Bounds on the magnetization curve of the spin-1 Heisenberg antiferromagnet on the frustrated bilayer honeycomb lattice, J = (1/2, 1, 1/2)

Spins 1 sit on the infinite frustrated bilayer honeycomb lattice. Its 2D cell has four sites (A1 to A4), and A4(−1,0) is A4 shifted by (−1,0) cells. Each cell's 14 bonds form three symmetry classes:
class 1, J₁ = 1/2: A1–A4, A1–A4(−1,0), A1–A4(0,−1), A2–A3, A2–A3(1,0), A2–A3(0,1) (in a layer, making separate nets)
class 2, J₂ = 1: A1–A3, A2–A4 (rungs, making dimers)
class 3, J₃ = 1/2: A1–A2, A1–A2(−1,0), A1–A2(0,−1), A3–A4, A3–A4(−1,0), A3–A4(0,−1) (diagonals between the layers, making separate nets)
H = Σ J Sᵢ·Sⱼ − h Σ Sᶻᵢ counts each bond once, with ħ = 1. Bound the ground-state energy per site e at every h ≥ 0, and the field h* at which all spins become polarized.

Decimal bounds and ranges are rounded outwards (lower ends down, upper ends up). Gaps come from the rounded bounds.

Let c₁, c₂, c₃ be the mean of ⟨S·S⟩ over each class, and m that of ⟨Sᶻ⟩. Then e = (3/4)c₁ + (1/2)c₂ + (3/4)c₃ − hm. A piece with total spin T has Tᶻ ≤ T, so any rising line under its levels, plotted against T, is an operator inequality in Tᶻ. Averaged over the piece's symmetry copies, it holds for these means in any state. S₁, S₂, … are a piece's spins as listed, and a sum of spins shares its letter with its quantum number.

The bond A1–A4 has levels −2, −1, 1 at T = 0, 1, 2, so c₁ ≥ max[−2, 2m − 2, 4m − 3].
The bond A1–A3 likewise gives c₂ ≥ max[−2, 2m − 2, 4m − 3].
The bond A1–A2 likewise gives c₃ ≥ max[−2, 2m − 2, 4m − 3].
(a) On the tetrahedron {A1, A2, A3, A4}, T = S₁+S₂+S₃+S₄ gives S₁·S₂ + S₁·S₃ + S₁·S₄ + S₂·S₃ + S₂·S₄ + S₃·S₄ = (1/2)T(T+1) − 4. Its lowest level for each T is −4, −3, −1, 2, 6 at T = 0, 1, 2, 3, 4, and Tᶻ averages to 4m. So
  2c₁ + 2c₂ + 2c₃ ≥ max[−4, 4m − 4, 8m − 5, 12m − 7, 16m − 10].

Minimizing e under these, with c₁ ≤ 1, c₂ ≤ 1, c₃ ≤ 1 and |m| ≤ 1, gives a broken line:
h | optimal c₁, c₂, c₃ | optimal m | e ≥
0 to 3/2 | −1, 1, −2 | 0 | −7/4
3/2 to 3 | −1, 1, −3/2 | 1/4 | −11/8 − (1/4)h
3 to 9/2 | −1/2, 1, −1 | 1/2 | −5/8 − (1/2)h
9/2 to 6 | 0, 1, 0 | 3/4 | 1/2 − (3/4)h
above 6 | 1, 1, 1 | 1 | 2 − h
As e is concave in h, and its slope is at least −1, only the corners need proof, each by a positive combination of the inequalities:
  h = 0: e = (1/4)(−c₂) + (3/4)(c₁ + c₂ + c₃) ≥ −1/4 − 3/2 = −7/4
  h = 3/2: e = (1/4)(−c₂) + (3/4)(c₁ + c₂ + c₃ − 2m) ≥ −1/4 − 3/2 = −7/4
  h = 3: e = (1/4)(−c₂) + (3/4)(c₁ + c₂ + c₃ − 4m) ≥ −1/4 − 15/8 = −17/8
  h = 9/2: e = (1/4)(−c₂) + (3/4)(c₁ + c₂ + c₃ − 6m) ≥ −1/4 − 21/8 = −23/8
  h = 6: e = (1/4)(c₁ − 4m) + (1/4)(c₃ − 4m) + (1/2)(c₁ + c₂ + c₃ − 8m) ≥ −3/4 − 3/4 − 5/2 = −4

Trial states give upper bounds. In the cone state the spins have azimuth 0° at A1, 180° at A2, 0° at A3, 180° at A4 in every cell, and one polar angle θ. So e ≤ −sin²θ + 2 cos²θ − h cos θ, which is least at cos θ = (1/6)h, up to 1.
State 1 has A1 and A3 down and the rest up: c₁ = −1, c₂ = 1, c₃ = −1 and m = 0, so e ≤ −1.
State 2 has all spins up: c₁ = 1, c₂ = 1, c₃ = 1 and m = 1, so e ≤ 2 − h.

The pieces are added one at a time below. Gaps are relative to 1.000, the size of the trial energy at h = 0. The last column is what the inequalities allow once e is at most the trial energy, before that is rounded.
h | e ≥ from bonds | with (a) | e ≤ | gap | m over its saturated value
0 | −4.000 | −1.750 | −1.000 (state 1) | 75% | ≤ 0.38
1 | −4.000 | −1.750 | −1.083 (cone) | 67% | ≤ 0.52
2 | −4.000 | −1.875 | −1.333 (cone) | 54% | ≤ 0.62
3 | −4.000 | −2.125 | −1.750 (cone) | 38% | ≤ 0.75
4 | −4.000 | −2.625 | −2.333 (cone) | 29% | 0.23 to 0.84
5 | −4.500 | −3.250 | −3.083 (cone) | 17% | 0.47 to 0.92

Above h = 6 the lower bound equals the polarized state's energy, so h* ≤ 6. The cone is lower than that state up to h = 6. So h* = 6 exactly.